Is the ground state in a magnetic field rotationally symmetric?

(a) A particle in the plane has H = −∇² − BL + B²r²/4 + v, with L its angular momentum, B = 6 and v = r²/2 − 16r. Let E(m) be its lowest energy with L = m. Without a field the ground state has m = 0. Prove or refute that it still has.
(b) As in (a), with B = 10.

Bounds are rounded outwards (lower ones down, upper ones up). Differences and percentages come from the rounded numbers as printed.

(a) For ψ = rᵐe^(imθ)f(r) with m ≥ 0, f is a radial function in 2m + 2 dimensions with V = v + B²r²/4 − mB, and E(−m) = E(m) + 2mB.

For m = 5, V = 19r²/2 − 16r − 30. The state f = e^(−a²r²/2) has ⟨rⁿ⁺²⟩/⟨rⁿ⟩ = (n + 12)/(2a²) and ⟨r⟩ = 693√π/(512a), and kinetic energy 6a². So ⟨H⟩ = 6a² + 57/a² − 693√π/(32a) − 30, which has a minimum near a = 1.48, and a = 3/2 gives E(5) ≤ 27/2 + 76/3 − 231√π/16 − 30 = 53/6 − 231√π/16 < −16.75.

For m = 0, V = 19r²/2 − 16r. For real W(r), integrating ‖ψ′ + Wψ‖² by parts gives H = A†A + U, with A = d/dr + W and U = V + div W − W², where div W = W′ + W/r (it is enough to treat ψ that vanish near r = 0). As A†A ≥ 0, E(0) ≥ inf U, and a number lies under U if the difference can be written with no negative term. With W = ar, U = (19/2 − a²)r² − 16r + 2a, and inf U is largest near a = 1.08. For W = r,
  div W = 2 and W² = r²
  U = 17r²/2 − 16r + 2
  U + 28/5 = 17r²/2 − 16r + 38/5 = (17/2)(r − 16/17)² + 6/85 ≥ 0
so E(0) ≥ −28/5 = −5.6.

So the claim is false. Uncertified, the levels for m = 0 to 5 are −4.075, −7.849, −10.656, −12.978, −14.996 and −16.799. The proved E(0) − E(5) ≥ −5.6 + 16.75 = 11.15 is 88% of the numerical difference.

(b) For m = 5, V = 51r²/2 − 16r − 50. The state f = e^(−a²r²/2) has ⟨rⁿ⁺²⟩/⟨rⁿ⟩ = (n + 12)/(2a²) and ⟨r⟩ = 693√π/(512a), and kinetic energy 6a². So ⟨H⟩ = 6a² + 153/a² − 693√π/(32a) − 50, which has a minimum near a = 2.08, and a = 2 gives E(5) ≤ 24 + 153/4 − 693√π/64 − 50 = 49/4 − 693√π/64 < −6.94.

For m = 0, V = 51r²/2 − 16r. With W = ar, U = (51/2 − a²)r² − 16r + 2a, and inf U is largest near a = 3.31. For W = 3r,
  div W = 6 and W² = 9r²
  U = 33r²/2 − 16r + 6
  U − 2 = 33r²/2 − 16r + 4 = 16(r − 1/2)² + r²/2 ≥ 0
so E(0) ≥ 2.

So the claim is false. Uncertified, the levels for m = 0 to 5 are 3.169, 0.085, −2.187, −4.061, −5.687 and −7.139. The proved E(0) − E(5) ≥ 2 + 6.94 = 8.94 is 87% of the numerical difference.